Heat-bath dynamics of a binary source with two bits of memory

A doubly infinite stationary sequence of bits continues with a 1 after 00, 01, 10 and 11 with probabilities 1/2, 2/3, 3/4 and 1/3. At rate 1 each site is redrawn given all the others. Bound the generator's gap Δ in equilibrium.

All bounds are rounded outwards (lower ones down, upper ones up), and net rates are rounded down. The percentage width comes from the printed bounds.

Minus the generator is H = Σhᵢ, with projectors hᵢ = 1 − (conditional average over site i). In each context, with a dot for that site, the odds of 0:1 are
3:1 in 00·00
1:1 in 00·01 10·00
3:8 in 00·10 01·00
3:2 in 00·11 11·00
1:8 in 01·01 10·10
9:16 in 01·10
9:4 in 01·11 11·10
1:3 in 10·01
1:2 in 10·11 11·01
9:1 in 11·11

Path coupling gives Δ ≥ κ if a one-site difference between two copies always heals faster, by κ, than it spreads. It spreads to a neighbour at the difference of that neighbour's two flip rates. The worst contexts, one for each net rate:
context | healing rate | spreading rates at offsets −2,−1,1,2 | net
0111·1101 | 1 | 108/325, 17/30, 68/117, 2/9 | −0.703
0011·1101 | 1 | 18/55, 68/117, 68/117, 2/9 | −509/715
0111·1110 | 1 | 108/325, 17/30, 17/30, 108/325 | −778/975
0011·1110 | 1 | 18/55, 68/117, 17/30, 108/325 | −0.808
0011·1100 | 1 | 18/55, 68/117, 68/117, 18/55 | −0.817
So it fails.

H² is H plus anticommutators, and only nearby ones can be negative. They obey {hᵢ,hⱼ} ≥ −c(hᵢ + hⱼ), with c the largest canonical correlation below 1 between the two sites, given the rest. The leading cases at each distance, one for each nonzero value:
context | joint weights | c²
00··00 | [[9,3], [3,8]] | 63²/(12·11·12·11) = 441/1936
00··01 | [[3,3], [1,8]] | 21²/(6·9·4·11) = 49/264
00··11 | [[9,6], [9,4]] | 18²/(15·13·18·10) = 3/325
01··10 | [[9,72], [72,32]] | 4896²/(81·104·81·104) = 4624/13689
01··11 | [[9,18], [72,8]] | 1224²/(27·80·81·26) = 578/1755
10··01 | [[1,1], [1,8]] | 7²/(2·9·2·9) = 49/324
11··11 | [[9,18], [18,2]] | 306²/(27·20·27·20) = 289/900
00·1·00 | [[9,24], [24,16]] | 432²/(33·40·33·40) = 324/3025
00·1·01 | [[3,24], [8,16]] | 144²/(27·24·11·40) = 4/55
00·1·10 | [[27,48], [72,32]] | 2592²/(75·104·99·80) = 1944/17875
01·1·01 | [[9,72], [16,32]] | 864²/(81·48·25·104) = 24/325
01·1·10 | [[81,144], [144,64]] | 15552²/(225·208·225·208) = 11664/105625
01·1·11 | [[81,36], [144,16]] | 3888²/(117·160·225·52) = 1458/21125
11·0·11 | [[3,2], [2,4]] | 8²/(5·6·5·6) = 16/225
So c ≤ 68/117 and 108/325 at distances 1 and 2: H² ≥ (1 − 2Σc)H has coefficient −0.827 and fails.

The transfer matrix on 00, 01, 10, 11 is [[6,6,0,0], [0,0,4,8], [3,9,0,0], [0,0,8,4]]/12. From (3x − 1)(x − 1)(4x² + 2x + 1) = 0 its top eigenvalue is 1, with left vector (1, 2, 2, 2) and right (1, 1, 1, 1). So P(000) = 1/14, P(001) = 1/14, P(010) = 2/21, P(011) = 4/21, P(100) = 1/14, P(101) = 3/14, P(110) = 4/21, P(111) = 2/21.

Upper bounds. A test function Σₓe^(ikx)uₓ gives Δ ≤ f/S, its Dirichlet form over its variance, per site. Below, [w] is 1 where the string w occurs and 0 elsewhere. For u = [11] at k = 2π/3, f sums probability × rate × |change|² over one direction of each move that contributes: 00(1→0)10 2/63 × 3/11 × 1; 00(1→0)11 1/63 × 3/5 × 1; 10(1→0)10 2/21 × 1/9 × 1; 10(1→0)11 1/21 × 1/3 × 1; 01(1→0)00 2/63 × 3/11 × 1; 01(1→0)01 2/21 × 1/9 × 1; 01(1→0)10 8/189 × 9/25 × 1; 01(1→0)11 4/189 × 9/13 × 1; 11(1→0)00 1/63 × 3/5 × 1; 11(1→0)01 1/21 × 1/3 × 1; 11(1→0)10 4/189 × 9/13 × 1; 11(1→0)11 2/189 × 9/10 × 1. S is the Fourier sum of the covariances at all distances. The best few distinct bounds from each length of string, with k the best multiple of π/2 or π/3 for each u:
u | mean | covariance at distance 0, 1, … | k | S | f | Δ ≤
[0] | 3/7 | 12/49, −2/49, −5/294 | 2π/3 | 34/91 | 0.179 | 0.480
[01] | 2/7 | 10/49, −4/49, −1/98 | 2π/3 | 18/49 | 0.2237 | 0.609
[11] | 2/7 | 10/49, 2/147, −22/441 | 2π/3 | 192/637 | 0.1433 | 0.476
[011] | 4/21 | 68/441, −16/441, −16/441 | 2π/3 | 44/147 | 0.1834 | 0.613
[101] | 3/14 | 33/196, −9/196, 3/392 | 2π/3 | 699/2548 | 0.138 | 0.504
[0110] | 8/63 | 440/3969, −64/3969, −64/3969, 104/3969 | 2π/3 | 856/3969 | 0.11304 | 0.525
Optimizing u on 3, 4, 5, 7, 9 sites (4, 8, 16, 64, 256 parameters, 0.5 s) gives Δ ≤ 0.376, 0.3694, 0.3683, 0.3676, 0.3675 at k = 2π/3.

Lower bounds. Let εₘ be the least nonzero level of m consecutive terms with the worst fixed boundary. Terms more than 2 apart commute, so their products are ≥ 0, and ‖h‖ ≤ 1. Squaring the block and adding its translates, as Knabe did, then gives Δ ≥ (mεₘ − 2²)/(m − 2), which no length below makes positive. A semidefinite program also finds a γ for which H² − γH splits into positive m-term pieces and positive distant products, so Δ ≥ γ.
m | largest matrix | εₘ ≥ | that boundary | unknowns in the program | γ | seconds
3 | 8 | 0.3988 | 01…10 | 96 | 0.308 | 0.08
4 | 16 | 0.4077 | 01…01 | 448 | 0.338 | 0.1
5 | 32 | 0.3731 | 01…11 | 1920 | 0.354 | 2
6 | 64 | 0.3680 | 01…10 | 7936 | 0.3620 | 71
7 | 128 | 0.3774 | 01…01 | – | not run | 0.1
8 | 256 | 0.3671 | 01…11 | – | not run | 0.6

So 0.3620 ≤ Δ ≤ 0.3675, a width of 1.5% of the upper bound.